A ground-state mean from energy bounds: the Ising model in a tilted field on an infinite chain of corner-sharing squares

Each site has a spin ½ with Pauli matrices X, Y, Z, and a string is a product of these. H is the sum of h over all shifts of the site numbers by multiples of 3. Its ground-state energy is e₀ for each copy of h. Enclose ⟨O⟩ in any ground state that those shifts leave unchanged, for
  (a) h = −4Z₁Z₂ − 4Z₁Z₃ − 4Z₂Z₄ − 4Z₃Z₄ − 4X₁ − 4X₂ − 4X₃ − Z₁ − Z₂ − Z₃
    O = Z₁ + Z₂ + Z₃
  (b) h = −4Z₁Z₂ − 4Z₁Z₃ − 4Z₂Z₄ − 4Z₃Z₄ − X₁ − 4X₂ − 4X₃ − Z₁ − Z₂ − Z₃
    O = X₁ + X₂ + X₃
  (c) h = −3Z₁Z₂ − 3Z₁Z₃ − 3Z₂Z₄ − 3Z₃Z₄ − 2X₁ − 2X₂ − 2X₃ − Z₁ − Z₂ − Z₃
    O = Z₁Z₂ + Z₁Z₃ + Z₂Z₄ + Z₃Z₄

Bounds are rounded outwards (lower ones down, upper ones up). Percentages come from the rounded numbers as printed.

(a) For an upper bound, take these blocks side by side (unnormalized, with Z = 1 on ↑), repeated every three sites:
  7|↑⟩ + |↓⟩ on site 1, with ⟨X₁⟩ = 7/25, ⟨Z₁⟩ = 24/25
  4|↑⟩ + |↓⟩ on site 2, with ⟨X₂⟩ = 8/17, ⟨Z₂⟩ = 15/17
  4|↑⟩ + |↓⟩ on site 3, with ⟨X₃⟩ = 8/17, ⟨Z₃⟩ = 15/17
A term's mean is the product of its parts' means in the blocks. This gives ⟨h⟩ = −4·(24/25)·(15/17) − 4·(24/25)·(15/17) − 4·(15/17)·(24/25) − 4·(15/17)·(24/25) − 4·(7/25) − 4·(8/17) − 4·(8/17) − 24/25 − 15/17 − 15/17 = −8994/425 ≤ −21.1623.

From here on, consider only states that H's shifts leave unchanged, so that a string and its shifts have the same mean. If K = h + λO has ⟨K⟩ ≥ L in every such state, then in a ground state λ⟨O⟩ is at least L minus the trial energy.

For λ = 1, K = −4Z₁Z₂ − 4Z₁Z₃ − 4Z₂Z₄ − 4Z₃Z₄ − 4X₁ − 4X₂ − 4X₃. On any set of mutually anticommuting strings P, Σ⟨P⟩² ≤ 1, because the operator Σ⟨P⟩P has the mean Σ⟨P⟩² and squares to that same number. These inequalities can be added with weights. The weighted sets
  2 × {Z₁Z₂, X₁}
  1 × {Z₁Z₂, X₂}
  2 × {Z₁Z₃, X₁}
  1 × {Z₁Z₃, X₃}
  3 × {Z₂Z₄, X₂}
  3 × {Z₃Z₄, X₃}
add up to 3⟨Z₁Z₂⟩² + 3⟨Z₁Z₃⟩² + 3⟨Z₂Z₄⟩² + 3⟨Z₃Z₄⟩² + 4⟨X₁⟩² + 4⟨X₂⟩² + 4⟨X₃⟩² ≤ 12. By Cauchy–Schwarz, with each squared coupling divided by its coefficient in that sum,
  ⟨K⟩² ≤ 12·(16/3 + 16/3 + 16/3 + 16/3 + 16/4 + 16/4 + 16/4) = 400,
so ⟨O⟩ ≥ (−√400 + 21.1623) ≥ 1.162.

From above we keep the trivial ⟨O⟩ ≤ 3.

Hence 1.162 ≤ ⟨O⟩ ≤ 3.000, which is 31% of [−3, 3]. Numerically (uncertified, on a ring of 12 sites) ⟨O⟩ ≈ 2.777.

(b) For an upper bound, take these blocks side by side, repeated every three sites:
  5|↑↑⟩ + |↓↑⟩ on sites 2 and 4, with ⟨X₂⟩ = 5/13, ⟨Z₂⟩ = ⟨Z₂Z₄⟩ = 12/13, ⟨X₄⟩ = 0, ⟨Z₄⟩ = 1
  5|↑⟩ + |↓⟩ on site 3, with ⟨X₃⟩ = 5/13, ⟨Z₃⟩ = 12/13
This gives ⟨h⟩ = −4·(12/13) − 4·(12/13) − 4·(12/13) − 4·(12/13) − 4·(5/13) − 4·(5/13) − 1 − 12/13 − 12/13 = −269/13 ≤ −20.6923.

For λ = 1, K = −4Z₁Z₂ − 4Z₁Z₃ − 4Z₂Z₄ − 4Z₃Z₄ − 3X₂ − 3X₃ − Z₁ − Z₂ − Z₃. The weighted sets
  1 × {Z₁}
  1 × {X₂, Z₂}
  4 × {Z₁Z₂, X₂}
  1 × {X₃, Z₃}
  4 × {Z₁Z₃, X₃}
  4 × {Z₂Z₄, X₂}
  4 × {Z₃Z₄, X₃}
add up to 4⟨Z₁Z₂⟩² + 4⟨Z₁Z₃⟩² + 4⟨Z₂Z₄⟩² + 4⟨Z₃Z₄⟩² + 9⟨X₂⟩² + 9⟨X₃⟩² + ⟨Z₁⟩² + ⟨Z₂⟩² + ⟨Z₃⟩² ≤ 19. By Cauchy–Schwarz,
  ⟨K⟩² ≤ 19·(16/4 + 16/4 + 16/4 + 16/4 + 9/9 + 9/9 + 1 + 1 + 1) = 399,
so ⟨O⟩ ≥ (−√399 + 20.6923) ≥ 0.717.

For λ = −3/2, K = −4Z₁Z₂ − 4Z₁Z₃ − 4Z₂Z₄ − 4Z₃Z₄ − (5/2)X₁ − (11/2)X₂ − (11/2)X₃ − Z₁ − Z₂ − Z₃. The weighted sets
  1 × {X₁, Z₁}
  1 × {X₂, Z₂}
  1 × {Z₁Z₂, X₁}
  3 × {Z₁Z₂, X₂}
  1 × {X₃, Z₃}
  1 × {Z₁Z₃, X₁}
  3 × {Z₁Z₃, X₃}
  4 × {Z₂Z₄, X₂}
  4 × {Z₃Z₄, X₃}
add up to 4⟨Z₁Z₂⟩² + 4⟨Z₁Z₃⟩² + 4⟨Z₂Z₄⟩² + 4⟨Z₃Z₄⟩² + 3⟨X₁⟩² + 8⟨X₂⟩² + 8⟨X₃⟩² + ⟨Z₁⟩² + ⟨Z₂⟩² + ⟨Z₃⟩² ≤ 19. By Cauchy–Schwarz,
  ⟨K⟩² ≤ 19·(16/4 + 16/4 + 16/4 + 16/4 + (25/4)/3 + (121/4)/8 + (121/4)/8 + 1 + 1 + 1) = 26125/48,
so ⟨O⟩ ≤ (√(26125/48) − 20.6923)/(3/2) ≤ 1.759.

Hence 0.717 ≤ ⟨O⟩ ≤ 1.759, which is 17% of [−3, 3]. Numerically ⟨O⟩ ≈ 0.881.

(c) For an upper bound, take the state, repeated every three sites:
  7|↑↑↑⟩ + |↑↑↓⟩ + |↑↓↑⟩ + |↓↑↑⟩ on sites 2, 4 and 6, with ⟨X₂⟩ = ⟨X₄⟩ = ⟨X₆⟩ = 7/26, ⟨Z₂⟩ = ⟨Z₄⟩ = ⟨Z₆⟩ = 25/26, ⟨Z₂Z₄⟩ = ⟨Z₄Z₆⟩ = 12/13
This gives ⟨h⟩ = −3·(25/26)·(25/26) − 3·(12/13) − 3·(12/13) − 3·(25/26)·(25/26) − 2·(7/26) − 2·(7/26) − 2·(7/26) − 25/26 − 25/26 − 25/26 = −2634/169 ≤ −15.5857.

For λ = 2, K = −Z₁Z₂ − Z₁Z₃ − Z₂Z₄ − Z₃Z₄ − 2X₁ − 2X₂ − 2X₃ − Z₁ − Z₂ − Z₃. The weighted sets
  3 × {X₁, Z₁}
  3 × {X₂, Z₂}
  2 × {Z₁Z₂, X₁}
  1 × {Z₁Z₂, X₂}
  3 × {X₃, Z₃}
  2 × {Z₁Z₃, X₁}
  1 × {Z₁Z₃, X₃}
  3 × {Z₂Z₄, X₂}
  3 × {Z₃Z₄, X₃}
add up to 3⟨Z₁Z₂⟩² + 3⟨Z₁Z₃⟩² + 3⟨Z₂Z₄⟩² + 3⟨Z₃Z₄⟩² + 7⟨X₁⟩² + 7⟨X₂⟩² + 7⟨X₃⟩² + 3⟨Z₁⟩² + 3⟨Z₂⟩² + 3⟨Z₃⟩² ≤ 21. By Cauchy–Schwarz,
  ⟨K⟩² ≤ 21·(1/3 + 1/3 + 1/3 + 1/3 + 4/7 + 4/7 + 4/7 + 1/3 + 1/3 + 1/3) = 85,
so ⟨O⟩ ≥ (−√85 + 15.5857)/2 ≥ 3.183.

For λ = −4, K = −7Z₁Z₂ − 7Z₁Z₃ − 7Z₂Z₄ − 7Z₃Z₄ − 2X₁ − 2X₂ − 2X₃ − Z₁ − Z₂ − Z₃. The weighted sets
  1 × {X₁, Z₁}
  1 × {X₂, Z₂}
  5 × {Z₁Z₂, X₁}
  2 × {Z₁Z₂, X₂}
  1 × {X₃, Z₃}
  5 × {Z₁Z₃, X₁}
  2 × {Z₁Z₃, X₃}
  7 × {Z₂Z₄, X₂}
  7 × {Z₃Z₄, X₃}
add up to 7⟨Z₁Z₂⟩² + 7⟨Z₁Z₃⟩² + 7⟨Z₂Z₄⟩² + 7⟨Z₃Z₄⟩² + 11⟨X₁⟩² + 10⟨X₂⟩² + 10⟨X₃⟩² + ⟨Z₁⟩² + ⟨Z₂⟩² + ⟨Z₃⟩² ≤ 31. By Cauchy–Schwarz,
  ⟨K⟩² ≤ 31·(49/7 + 49/7 + 49/7 + 49/7 + 4/11 + 4/10 + 4/10 + 1 + 1 + 1) = 54839/55,
so ⟨O⟩ ≤ (√(54839/55) − 15.5857)/4 ≤ 3.998.

Hence 3.183 ≤ ⟨O⟩ ≤ 3.998, which is 10% of [−4, 4]. Numerically ⟨O⟩ ≈ 3.793.